A donor with mass ratio 5, m = 1: a short moment bootstrap, with its complete proof

An electron moves at distance r from a charge 1 fixed at the origin, and at distance ρ from the z axis. Its mass is 5 along z and 1 across, so throughout, the z terms of ∇² and of products of gradients are divided by 5. E is the lowest level with angular momentum 1 about the z axis. In the crystal's effective atomic units
  H = −∇²/2 + V, with V = −1/r.
A large variational calculation gives a computed E, which guides the searches but is not used in the proofs. The task is to bound E from both sides without a basis set, by a proof that can be checked by hand.

The configurations are 0 ≤ ρ ≤ r. The lowest state is unique and has no nodes beyond those that its symmetry forces, so it is χ times a function of r and ρ, where χ = x + iy. As ∇²χ = 0, ∇²(χf) = χΔf, where Δf = ∇²f + 2∇χ·∇f/χ. Then
  |∇r|² = 1/5 + 4ρ²/(5r²), |∇ρ|² = 1, ∇r·∇ρ = ρ/r, Δr = 4/r − 4ρ²/(5r³), Δρ = 3/ρ.

Let ψ be the lowest state, ⟨X⟩ the mean of X with weight |ψ|², and g = ∇ ln(ψ/χ). For any function f, ⟨f(H − E)⟩ = 0, which after integrating by parts reads
  ⟨f|g|²/2 + f(V − E) − Δf/4⟩ = 0.
For any vector field Y, integrating by parts gives
  ⟨Y·g + div Y/2⟩ = 0,
where div includes the weight |χ|², so that div(h∇v) = ∇h·∇v + hΔv. Here Y and ∇f must stay bounded near the charges, have no jumps, and grow at most like a power, so that no boundary term is left. The bootstrap keeps a few of these identities, forgets that they come from a wave function, and allows any probability distribution of the configuration and of g that satisfies them. The bound is the lowest energy of any allowed distribution. An identity that this distribution already satisfies can't improve it alone. One that it violates may not either, if other distributions tie with it. To prove a bound, add the identities with multipliers, so that f and Y become sums, and κ multiplies the virial theorem, ⟨|g|²/2 − V′/2⟩ = 0, where V′ is the derivative of V with respect to a dilation, which multiplies each term by its degree in length. Completing the square in g gives
  ⟨f(V − E) − κV′/2 − Δf/4 + div Y/2 − |Y|²/(2(f + κ))⟩ ≤ 0, provided that f ≥ 0 and f + κ ≥ 0.
So if the function in these brackets is nowhere negative with E₀ in place of E, then (E − E₀)⟨f⟩ ≥ 0, and E ≥ E₀. “Proved” means that this was verified rigorously for all configurations by Bernstein subdivision. Proved bounds are rounded outwards, the window comes from the printed bounds, and its percentage is rounded up. Limits are for ε → 0⁺, and a vanishing probability can still add to a mean that is large there. The distributions are rounded, so they meet even the kept identities only to within about 3% of their terms.

Each round scans a list of 11 simple identities for single additions, taking each f with its matching Y. It also looks for groups, by adding all the identities up to some degree and, if they gain, dropping the least useful in turn. It sets aside additions that gain too little, are numerically doubtful, or would bring more than 6 new identities or 9 in all. Of the rest it keeps the one with the largest estimate of ln(old gap/new gap)/(n + 1), even if another has a better bound. Here n is the number of identities added, and the gap is to the computed E. Any other additions shown are picked afterwards, and only if their bounds are worse and don't nearly tie. The tests on the distributions also come afterwards, and play no part in the choice.

Start with (1) and (2):
  (1) f = 1: ⟨|g|²⟩/2 − ⟨1/r⟩ − E = 0.
  (2) Y = ∇r: ⟨∇r·g⟩ + 2⟨1/r⟩ − 2⟨ρ²/r³⟩/5 = 0.
With f = 1 and Y = 0.625∇r, E ≥ −0.196 is proved.
The allowed distribution with the lowest energy is about this one (computed), which no wave function has:
  probability 0.78 at r = 2, ρ = 2 (perpendicular to the axis), with g = −0.625∇r
  probability 0.22 at r = 1/ε, ρ = 1/ε (far away, perpendicular to the axis), with g = −0.625∇r

Round 1. Some of the candidate identities, tested on this distribution with E = −0.196:
  (3) Y = ρ∇ρ: ⟨ρ∇ρ·g⟩ + 2 = 0.
    Here the left side tends to −∞.
  (4) f = r: ⟨r|g|²⟩/2 − ⟨1/r⟩ + ⟨ρ²/r³⟩/5 − 1 − E⟨r⟩ = 0.
    Here the left side tends to +∞.
  (5) Y = r∇r: ⟨r∇r·g⟩ + 21/10 = 0.
    Here the left side tends to −∞.
  (6) f = ρ²: ⟨ρ²|g|²⟩/2 − 2 − ⟨ρ²/r⟩ − E⟨ρ²⟩ = 0.
    Here the left side tends to +∞.
  (7) Y = ρ²∇r: ⟨ρ²∇r·g⟩ + 3⟨ρ²/r⟩ − 2⟨ρ⁴/r³⟩/5 = 0.
    Here the left side tends to −∞.
  (8) The virial theorem, from ⟨[H, G]⟩ = 0 for the generator G of dilations: ⟨|g|²⟩/2 − ⟨1/r⟩/2 = 0.
    Here the left side is 0.195 − 0.195 ≈ 0.000.
  (9) f = r²: ⟨r²|g|²⟩/2 − 21/10 − ⟨r⟩ − E⟨r²⟩ = 0.
    Here the left side tends to +∞.
  (10) Y = r²∇r: ⟨r²∇r·g⟩ + 11⟨r⟩/5 + 2⟨ρ²/r⟩/5 = 0.
    Here the left side tends to −∞.
Adding identities to those kept so far would give (computed):
  (3), (4) and (5): E ≥ −0.186
  (6) and (7): no gain (meaning under about 1% of what is left to gain)
  (8): no gain
  (9) and (10): no gain
Keep (3), (4) and (5). Leaving one of them out would give, for example (computed):
  (3) and (4) alone: no gain
  (4) and (5) alone: no gain
With none left out, the optimum is near f = 1 + 0.632r and Y = (0.961 + 0.862r)∇r − 0.477ρ∇ρ.
The search goes on, and adds identities in two more rounds. A short proof is then sought for each round in turn, from the last back, and this is the latest round that gives one. The best bound proved along the way, by Bernstein subdivision, is E ≥ −0.1687, with f = 1 + 0.093r + 0.09r² − 0.09ρ² and Y = (0.673 + 0.5r + 0.004r² − 0.004ρ²)∇r − 0.446ρ∇ρ.

For a short proof, settle for E₀ = −0.19. Try larger and larger scales for the multipliers, rounding them to whole numbers one at a time and optimizing the rest again. The shortest proof found has f = 28 + 18r and Y = (27 + 24r)∇r − 13ρ∇ρ. Then
  Δf = 72/r − 72ρ²/(5r³)
  div Y = 108/r − 108ρ²/(5r³) + 244/5
  |Y|² = (27 + 24r)²/5 + 4ρ²(27 + 24r)²/(5r²) − 26ρ²(27 + 24r)/r + 169ρ²
  U = f(V − E₀) − Δf/4 + div Y/2 = 8/r − 7.2ρ²/r³ + 11.72 + 3.42r
No term of f is negative, so it remains to show that 2fU ≥ |Y|². Multiply by D = 25r³, which is positive:
  2DU = 400r² − 360ρ² + 586r³ + 171r⁴
  D|Y|² = 3645r³ + 14580rρ² + 6480r⁴ + 8370r²ρ² + 2880r⁵ + 145r³ρ²
  N = D(2fU − |Y|²) = 11200r² − 10080ρ² + 19963r³ − 21060rρ² + 8856r⁴ − 8370r²ρ² + 198r⁵ − 145r³ρ²
N/(Df²) is lowest near r = 1.8, ρ = 1.8, so try simple squares, including some that are small there, along with factors that can't be negative in any configuration, and choose among them by linear programming:
  N = 280r²(2 − r)² + 5(2016 + 4212r + 1674r² + 29r³)(r² − ρ²) + 23r³ + 206r⁴ + 53r⁵
In the final forms, every term is a product of squares and of factors that are nonnegative in the allowed ranges, so N ≥ 0 everywhere, and E ≥ −0.19.

For an upper bound, try ψ = χP exp(−S), with S = αr and P a polynomial. With the parameters optimized (computed), a constant polynomial gives −0.1488. Add up to three more terms, one at a time, for as long as each closes at least 5% of the gap to the computed E and leaves the working short.
For the first of them, eight candidates are tried. The best, and a few of those that do clearly worse, would give:
  ρ²: −0.1572
  r⁴: −0.1488
  r: −0.1488
Keep ρ².
The other seven are tried for the next term, and are listed in the same way:
  r² − ρ²: −0.1587
  ρ⁴: −0.1586
  r⁴: −0.1572
  rρ²: −0.1573
  r³: −0.1580
Keep r² − ρ².
The other six are tried for the next term, and are listed in the same way:
  ρ⁴: −0.1588
  rρ²: −0.1589
  r³: −0.1589
  r: −0.1592
Keep r.

Take S = 4r/5 and P = 22 + ρ² − 2(r² − ρ²) + 3r. By the variational principle E ≤ ⟨WP² + |∇P|²/2⟩/⟨P²⟩, where ⟨X⟩ is now the mean of X with weight |χ|² exp(−2S). Here
  W = V + ΔS/2 − |∇S|²/2 = 3/(5r) − 8ρ²/(25r³) − 8/125 − 32ρ²/(125r²)
  P² = 484 + 132r − 79r² + 132ρ² − 12r³ + 18rρ² + 4r⁴ − 12r²ρ² + 9ρ⁴
  |∇P|²/2 = 9/10 + 18ρ²/(5r²) − 12r/5 + 42ρ²/(5r) + 8r²/5 + 2ρ²/5
Averaged over directions with weight |χ|², ρ² → 4r²/5, ρ⁴ → 24r⁴/35 and ρ⁶ → 64r⁶/105. The radial integral has the weight r⁴, with r from 0 to ∞. Every integrand is then a polynomial times an exponential, and ∫rⁿ exp(−kr) = n!/kⁿ⁺¹.
With the exact means, ⟨P²⟩ = 5911/4 and ⟨WP² + |∇P|²/2⟩ ≈ −235.11, which proves E ≤ −0.1590.

Together, −0.19 ≤ E ≤ −0.1590, a window of 0.031. The continuum for this symmetry starts at 0, so the state is bound, and the window is at most 20% of its binding energy.